One electron on the bare nuclei of C₂H₈N₂ (SMILES CC(N)N)

The 12 nuclei of C₂H₈N₂ are fixed by this idealized Z-matrix, in bohr and degrees:
C1
C2 C1 2.9
N3 C2 2.7 C1 112
N4 C2 2.7 C1 111 N3 −115
H5 C1 2.05 C2 111 N3 −65
H6 C1 2.05 C2 112 N3 55
H7 C1 2.05 C2 111 N3 175
H8 C2 2.05 C1 110 H5 60
H9 N3 1.9 C2 110 C1 45
H10 N3 1.95 C2 107 C1 −65
H11 N4 1.9 C2 109 C1 −70
H12 N4 1.95 C2 107 C1 175
One nonrelativistic electron in ℝ³ has H = −½Δ − Σ Zᵢ/rᵢ in atomic units. We enclose the deepest levels of this ion, C₂H₈N₂³³⁺.

Bounds are rounded outwards (lower ones down, upper ones up). Percentages come from the printed numbers.

Near a nucleus Z, the other 11 attract by Φ + U₁ + U₂ + …, where the multipole Uₗ has the angular mean square (Mₗrˡ)²/(2l+1), so M₁ is the field. Its 1s level should be near e = −Z²/2 − Φ. Distances are shown rounded, but all sums use them unrounded.
C1: Φ = 6/2.9 + 7/4.64 + 7/4.62 + 3×1/2.05 + 1/4.08 + 1/4.83 + 1/5.04 + 1/5.12 + 1/6.28 ≈ 7.561, so e ≈ −25.561. The fields, 0.71 from C2, 0.33 from N4, 0.32 from N3, 0.24 from H5 and 7 more, combine to M₁ = 1.18; M₂ = 0.244 and M₃ = 0.195.
C2: Φ = 6/2.9 + 2×7/2.7 + 2×1/4.11 + 1/4.13 + 1/2.05 + 1/3.80 + 2×1/3.76 + 1/3.77 ≈ 9.531, so e ≈ −27.531. The fields, 0.96 from N3, 0.96 from N4, 0.71 from C1, 0.24 from H8 and 7 more, combine to M₁ = 0.845; M₂ = 0.239 and M₃ = 0.310.
N3: Φ = 6/4.64 + 6/2.7 + 7/4.24 + 1/5.24 + 1/5.13 + 1/6.41 + 1/3.95 + 1/1.9 + 1/1.95 + 1/5.91 + 1/4.46 ≈ 7.394, so e ≈ −31.894. The fields, 0.82 from C2, 0.39 from N4, 0.28 from C1, 0.28 from H9 and 7 more, combine to M₁ = 1.43; M₂ = 0.321 and M₃ = 0.197.
N4: Φ = 6/4.62 + 6/2.7 + 7/4.24 + 1/6.39 + 1/5.16 + 1/5.14 + 1/3.87 + 1/5.91 + 1/4.46 + 1/1.9 + 1/1.95 ≈ 7.410, so e ≈ −31.910. The fields, 0.82 from C2, 0.39 from N3, 0.28 from C1, 0.28 from H11 and 7 more, combine to M₁ = 1.37; M₂ = 0.346 and M₃ = 0.199.

Cutting space into disjoint balls and their exterior, with Neumann conditions, lowers every level. For a nucleus alone in a ball of radius d, the slopes of hydrogen's regular s and p solutions at Zd give floors, in units of Z²: N (d = 0.8) has its first two levels above −0.503×49 and −0.181×49; C (d = 0.9) has its first two levels above −0.504×36 and −0.183×36; H (d = 0.6) has no level under −2.557. In C2's ball the others attract by at most Σ Z/(distance − 0.9) ≈ 6/2 + 2×7/1.8 + 2×1/3.21 + 1/3.23 + 1/1.15 + 1/2.90 + 2×1/2.86 + 1/2.87, which rounds up to 14.0. The exterior's potential is harmonic, so it is lowest on some ball's surface. For each ball, here are that attraction, the floors under its first two levels, and the floor under the potential on its surface.
ball | others | first | second | surface
C1 | 10.6 | −28.8 | −17.2 | −17.3
C2 | 14.0 | −32.2 | −20.6 | −20.7
N3, N4 | 10.0 | −34.7 | −18.9 | −18.8
H10 (the worst H) | 11.9 | −14.5 | – | −13.6
So at most 4 levels lie under ρ = −20.7, set by C2's surface, and the ground energy is at least −34.7, against −578 for the united atom.

With that count, Temple's lower bound lies about σ²/(−20.7 − e) under the energy of a trial function with variance σ². A plain 1s has σ² ≈ M₁²/Z² + 9M₂²/2Z⁴ + 45M₃²/Z⁶. The factor 1 + Σ Uₗ(1/(lZ²) + r/((l+1)Z)), over l ≤ L, cancels those multipoles and gains about 9M₁²/4Z⁴ + 15M₂²/2Z⁶ + 525M₃²/8Z⁸.
C1: σ² ≈ 1.18²/36 + 0.244²/288 + 0.195²/1037 ≈ 0.039, and with every remainder bounded it is at most 0.039, costing 0.039/4.86 = 0.0080. Polarizing gains 0.0024 + 9.6×10⁻⁶ + 1.5×10⁻⁶, and leaves σ² ≤ 0.00047, 0.00012, 6.7×10⁻⁵ for L = 1, 2, 3.
C2: σ² ≈ 0.845²/36 + 0.239²/288 + 0.310²/1037 ≈ 0.020, and with every remainder bounded it is at most 0.021, costing 0.021/6.83 = 0.0031. Polarizing gains 0.0012 + 9.2×10⁻⁶ + 3.8×10⁻⁶, and leaves σ² ≤ 0.00031, 0.00014, 2.5×10⁻⁵ for L = 1, 2, 3.
N3: σ² ≈ 1.43²/49 + 0.321²/534 + 0.197²/2614 ≈ 0.042, and with every remainder bounded it is at most 0.042, costing 0.042/11.2 = 0.0038. Polarizing gains 0.0019 + 6.6×10⁻⁶ + 4.4×10⁻⁷, and leaves σ² ≤ 0.00033, 5.3×10⁻⁵, 3.4×10⁻⁵ for L = 1, 2, 3.
N4: σ² ≈ 1.37²/49 + 0.346²/534 + 0.199²/2614 ≈ 0.039, and with every remainder bounded it is at most 0.039, costing 0.039/11.2 = 0.0035. Polarizing gains 0.0018 + 7.6×10⁻⁶ + 4.5×10⁻⁷, and leaves σ² ≤ 0.00036, 5.0×10⁻⁵, 3.0×10⁻⁵ for L = 1, 2, 3.

Lehmann's method treats the 4 functions together: if (H−λ)(H−ρ) is negative on the span of m of them, m levels lie between λ and ρ. Terms between sites are bounded by Cauchy–Schwarz. This and Ritz's upper bounds take 0.5 s of interval arithmetic. The table has each level's enclosure without polarization, its widths before rounding as L grows, and the best enclosure.
level | near | L=0 | widths at L=1, 2, 3 | best | width/Φ
1 | N4 | [−31.9131, −31.9096] | 3×10⁻⁵, 4×10⁻⁶, 2×10⁻⁶ | [−31.911398, −31.911395] | 4×10⁻⁵%
2 | N3 | [−31.8973, −31.8935] | 3×10⁻⁵, 4×10⁻⁶, 3×10⁻⁶ | [−31.895432, −31.895429] | 4×10⁻⁵%
3 | C2 | [−27.5337, −27.5306] | 4×10⁻⁵, 2×10⁻⁵, 4×10⁻⁶ | [−27.531879, −27.531875] | 4×10⁻⁵%
4 | C1 | [−25.5689, −25.5607] | 9×10⁻⁵, 2×10⁻⁵, 1×10⁻⁵ | [−25.56320, −25.56318] | 0.0003%

The N levels spread over at least 0.0159, from N4 up to N3. The C levels spread over at least 1.96, from C2 up to C1. To more digits C1's e is in [−25.5607623, −25.5607622], so level 4 lies between 0.00241 and 0.00244 below it. The balls' −34.7 was 8.7% too low.